Lowest level of a quantum-well structure with 450 meV barriers

In this cross-section the outer rectangles reach to infinity. The inner columns are 3, 5 and 4 nm wide, and the inner rows, from the top, 3 and 8 nm high.

  1    2    3    4    5
  6   [7]   8    9   10
[11] [12] [13] [14]  15
 16  [17] [18]  19   20

Brackets mark the well material, with V = 0 and effective mass m = 0.025. Elsewhere V = 450 meV and m = 0.067. Bound the lowest level E of −∇·c∇ + V in the plane, where c = (38.1/m) meV·nm², and its binding energy below the continuum of the quantum wells. Then bound the probabilities of some well-occupied rectangles.

Bounds, including those on the binding energy and probabilities, are rounded outwards (lower ones down, upper ones up). Gaps, binding energies and the probabilities' ranges come from the printed bounds.

In meV and nm, c = 1524 in the well and 568.7 outside. Motion along any one column or row costs at least that line's one-dimensional lowest level ε.

line | well widths | ε ≥
column 1, 6, 11, 16 | 8 nm | 80.3
column 2, 7, 12, 17 | unbounded | 0
column 3, 8, 13, 18 | unbounded | 0
column 4, 9, 14, 19 | 8 nm | 80.3
column 5, 10, 15, 20 | no well | 450
row 1, 2, 3, 4, 5 | no well | 450
row 6, 7, 8, 9, 10 | 3 nm | 216.4
row 11, 12, 13, 14, 15 | unbounded | 0
row 16, 17, 18, 19, 20 | 8 nm | 80.3

The outermost lines put the continuum's edge between 80.393 and 80.394. With ε as the potential along the other axis, and the smaller c throughout, the adiabatic bound is E ≥ 30.5 by columns and 35.5 by rows. Hard walls around an 8 nm strip give E ≤ 1524×π²/64 ≤ 235.1, too high to show binding.

Hersch's method gives each shared border its own number p, and adds p∫ψ² over that border to the energy on one side and −p∫ψ² on the other, which changes nothing in total. Each rectangle then separates into intervals with these Robin coefficients at their ends (c∂ψ/∂n + pψ = 0), and E is at least the lowest rectangle's level. The table gives each interval's two coefficients and its ground state, with rounded constants and coordinates measured within the rectangle, and adds up the exact levels, each rounded down.

rectangle | x ends: ground state | y ends: ground state | level ≥
1 | (open, −290): exp(0.510x) | (−360, open): exp(−0.633y) | 450 − 147.9 − 228.0 = 74.1
2 | (290, 350): cos(0.537x − 0.76) | (−550, open): exp(−0.967y) | 450 + 164.2 − 532.0 = 82.2
3 | (−350, −60): cosh(0.619(5−x) − 0.17) | (−300, open): exp(−0.528y) | 450 − 218.0 − 158.3 = 73.7
4 | (60, 170): cos(0.288x − 0.35) | (−490, open): exp(−0.862y) | 450 + 47.3 − 422.3 = 75.0
5 | (−170, open): exp(−0.299x) | (−430, open): exp(−0.756y) | 450 − 50.9 − 325.2 = 73.9
6 | (open, −90): exp(0.158x) | (−450, 360): cosh(0.793(3−y) + 1.1) | 450 − 14.3 − 357.5 = 78.2
7 | (90, 200): cos(0.244x − 0.24) | (−300, 550): sinh(0.119(3−y) + 0.34) | 90.5 − 21.5 = 69.0
8 | (−200, −30): cosh(0.374(5−x) − 0.14) | (−410, 300): cosh(0.724(3−y) + 0.93) | 450 − 79.8 − 298.1 = 72.1
9 | (30, 320): sin(0.309(4−x) + 0.50) | (−490, 490): exp(−0.862y) | 450 + 54.3 − 422.3 = 82.0
10 | (−320, open): exp(−0.563x) | (−340, 430): sinh(0.594(3−y) + 1.1) | 450 − 180.1 − 200.6 = 69.3
11 | (open, −70): exp(0.0459x) | (320, 450): cos(0.215y − 0.77) | −3.3 + 70.1 = 66.8
12 | (70, 20): cos(0.138x − 0.32) | (90, 300): cos(0.157y − 0.36) | 29.1 + 37.6 = 66.7
13 | (−20, 180): cos(0.128x + 0.10) | (80, 410): sin(0.166(8−y) + 0.55) | 25.1 + 41.8 = 66.9
14 | (−180, 490): sin(0.101(4−x) + 0.30) | (130, 490): sin(0.185(8−y) + 0.52) | 15.4 + 52.1 = 67.5
15 | (−490, open): exp(−0.862x) | (370, 340): sin(0.285y + 0.41) | 450 − 422.3 + 46.3 = 74.0
16 | (open, −340): exp(0.598x) | (open, −320): exp(0.563y) | 450 − 203.3 − 180.1 = 66.6
17 | (340, −50): cos(0.217x − 0.80) | (open, −90): exp(0.0591y) | 71.5 − 5.4 = 66.1
18 | (50, 440): cos(0.216x − 0.15) | (open, −80): exp(0.0525y) | 71.0 − 4.2 = 66.8
19 | (−440, 280): cosh(0.774(4−x) + 0.75) | (open, −130): exp(0.229y) | 450 − 341.1 − 29.8 = 79.1
20 | (−280, open): exp(−0.492x) | (open, −370): exp(0.651y) | 450 − 137.9 − 240.8 = 71.3

Hence E ≥ 66.1, set by rectangle 17. Subdividing tightens this. Each row below uses the optimal p on its grid for the lower bound, and Rayleigh–Ritz with piecewise biquadratic functions for the upper one. Those end in exponential tails.

parts per inner side | per open side | numbers p | lower | upper | gap/binding | time
1 | 1 | 31 | 67.21 | 90.03 | 305% | 8 ms
2 | 2 | 142 | 72.15 | 73.88 | 23% | 30 ms
4 | 4 | 604 | 72.69 | 72.96 | 3.6% | 70 ms
8 | 8 | 2488 | 72.854 | 72.922 | 0.91% | 0.3 s
16 | 17 | 10676 | 72.900 | 72.919 | 0.25% | 2.1 s

It binds by 7.474 to 7.494 meV (the table divides by the first), where the adiabatic bound allows 44.9 and the certificate 14.3.

Add a potential ±v where the ground state has probability P. As a trial state it gives E(±v) ≤ E ± vP, so with E ≤ 72.919, Hersch's lower bounds on E(+v) and E(−v) confine P.

place | v | E(+v) ≥ | E(−v) ≥ | proved range of P | best trial state
11 | 2 | 73.373 | 72.282 | 22.7% to 31.9% | 27.2%
18 | 5 | 73.772 | 71.782 | 17.0% to 22.8% | 19.8%
13 | 5 | 73.727 | 71.923 | 16.1% to 20.0% | 18.0%
12 | 5 | 73.476 | 72.207 | 11.1% to 14.3% | 12.7%
the barrier | 5 | 73.144 | 72.561 | 4.5% to 7.2% | 5.8%